Sums of squares for the quantum Ashkin–Teller chain

Each cell n ∈ ℤ has two spins ½, with Pauli matrices (Xₙ, Yₙ, Zₙ) and (X′ₙ, Y′ₙ, Z′ₙ), and

H = Σₙ [−XₙXₙ₊₁ − X′ₙX′ₙ₊₁ − Zₙ − Z′ₙ − XₙX′ₙXₙ₊₁X′ₙ₊₁ − ZₙZ′ₙ].

Bound the ground-state energy per cell, e, by writing H as a constant plus squares.

Bounds are rounded outwards (lower ones down, upper ones up). Gaps come from the printed numbers.

Term by term, e ≥ −6. Anticommuting terms do better: (−X₁X₂ − Z₁)² = 2, (−Z′₁ − X₁X′₁X₂X′₂)² = 2 and (−X′₁X′₂ − Z₁Z′₁)² = 2, so e ≥ −√2 − √2 − √2 ≥ −4.243.

A square A†A has a nonnegative mean, and a Pauli string's lies in [−1, 1]. Write ≃ for equality once summed over translates.
A = 9 − 4Z₂ + 2Z′₂ − 5Z₂Z′₂ + 3Y₁Y₂ − 6X₂X₃ has A†A = 171 − 92Z₂ + 76Z′₂ − 106Z₂Z′₂ + 54Y₁Y₂ − 108X₂X₃ − 24X₂Z′₂X₃ + 12Y₁Y₂Z′₂ ≃ 171 − 92Z₁ + 76Z′₁ − 106Z₁Z′₁ − 108X₁X₂ + 54Y₁Y₂ − 24X₁Z′₁X₂ + 12Y₁Y₂Z′₂.
B = 1 − 5Z′₂ − 7X₁X₂ − 2iY₁X₂ + 10X′₁X′₂ + 9iX′₁Y′₂ has B†B = 260 − 28Z₁ − 190Z′₂ − 14X₁X₂ − 70X′₁X′₂ + 70X₁X₂Z′₂ − 140X₁X′₁X₂X′₂ − 36Y₁X′₁X₂Y′₂ ≃ 260 − 28Z₁ − 190Z′₁ − 14X₁X₂ − 70X′₁X′₂ + 70X₁X₂Z′₂ − 140X₁X′₁X₂X′₂ − 36Y₁X′₁X₂Y′₂.
C = 4Z₂ − 8Z′₂ + 6X₁X₂ + 4iY₁X₂ + 6iX′₁Y′₂ − X₂X₃ has C†C = 169 − 48Z₁ − 64Z₂Z′₂ − 32Y₁Y₂ − 96X′₁X′₂ − 12X₁X₃ + 16X₂Z′₂X₃ − 96X₁X₂Z′₂ + 48Y₁X′₁X₂Y′₂ ≃ 169 − 48Z₁ − 64Z₁Z′₁ − 32Y₁Y₂ − 96X′₁X′₂ − 12X₁X₃ + 16X₁Z′₁X₂ − 96X₁X₂Z′₂ + 48Y₁X′₁X₂Y′₂.
D = 5 − Z₂ − 2Z₂Z′₂ − 3X₁X₂ − iY₁X₂ − X₂X₃ has D†D = 41 − 6Z₁ − 10Z₂ + 4Z′₂ − 20Z₂Z′₂ − 30X₁X₂ − 2Y₁Y₂ − 10X₂X₃ + 6X₁X₃ − 4Y₁Y₂Z′₂ ≃ 41 − 16Z₁ + 4Z′₁ − 20Z₁Z′₁ − 40X₁X₂ − 2Y₁Y₂ + 6X₁X₃ − 4Y₁Y₂Z′₂.
The summand of H is then ≃ 0.0038 A†A + 0.00704 B†B + 0.00528 C†C + 0.0123 D†D − 3.87682 − 0.00304 Z₁ − 0.0004 Z′₁ − 0.01328 Z₁Z′₁ + 0.00096 X₁X₂ − 0.01164 Y₁Y₂ − 0.00032 X′₁X′₂ − 0.01044 X₁X₃ + 0.00672 X₁Z′₁X₂ + 0.01408 X₁X₂Z′₂ + 0.0036 Y₁Y₂Z′₂ − 0.0144 X₁X′₁X₂X′₂, so e ≥ −3.9557, after subtracting the sizes of the leftover strings.

Matrix-product states of bond dimension χ give e ≤ −3.521 (χ = 2), −3.541 (χ = 4), −3.544 (χ = 8) and −3.545 (χ = 16 to 32). From its unrounded means, the best has ⟨A†A⟩ = 19.7, ⟨B†B⟩ = 19.6, ⟨C†C⟩ = 20.6 and ⟨D†D⟩ = 2.2. With their weights these contribute 0.075 + 0.138 + 0.109 + 0.027 = 0.349 to its excess of about 0.411 over −3.9557, and the leftover strings the rest. The best product state found has −3.348, which puts the correlation energy at about 0.197. Gaps to −3.545 below are fractions of that.

A semidefinite program finds the best squares built from all strings, of limited length, in a window of sites (ordered 1, 1′, 2, …), with leftover terms of H bounded by their size:

most factors | most sites spanned | window | strings | e ≥ | gap | time
1 | 1 | 4 | 13 | −4.829 | 652% | 0.02 s
1 | 1 | 12 | 37 | −4.636 | 554% | 0.02 s
2 | 2 | 4 | 40 | −4.00001 | 231% | 0.02 s
2 | 2 | 10 | 112 | −3.728 | 93% | 0.09 s
2 | 3 | 6 | 100 | −3.756 | 107% | 0.07 s
3 | 3 | 4 | 112 | −4.00001 | 231% | 0.06 s
3 | 3 | 6 | 208 | −3.738 | 98% | 0.2 s
2 | 3 | 10 | 184 | −3.675 | 66% | 0.3 s
3 | 3 | 8 | 304 | −3.656 | 56% | 1 s
3 | 4 | 6 | 397 | −3.738 | 98% | 0.6 s
4 | 4 | 6 | 640 | −3.738 | 98% | 2 s

So −3.656 ≤ e ≤ −3.545. The lower bound comes from the row (3, 3, 8), by a separate certificate that is not printed. The row (2, 3, 10) falls from −3.675 to −3.684 when the squares may not use X′ₙX′ₙ₊₁ anywhere, −3.684 without XₙXₙ₊₁, −3.684 without X′ₙ, −3.684 without Xₙ, −3.682 without XₙX′ₙ, −3.681 without Z′ₙ, −3.681 without Zₙ and −3.678 without XₙY′ₙ. Other strings, which it uses no more than these, were not tested.

uncertified mean | best row's optimum | trial state
XₙXₙ₊₁ | 0.609 | 0.605
X′ₙX′ₙ₊₁ | 0.609 | 0.605
Zₙ | 0.608 | 0.577
Z′ₙ | 0.608 | 0.577
XₙX′ₙXₙ₊₁X′ₙ₊₁ | 0.611 | 0.605
ZₙZ′ₙ | 0.610 | 0.577
YₙYₙ₊₁ | −0.222 | −0.156
XₙXₙ₊₂ | 0.554 | 0.512
XₙZ′ₙXₙ₊₁ | 0.262 | 0.243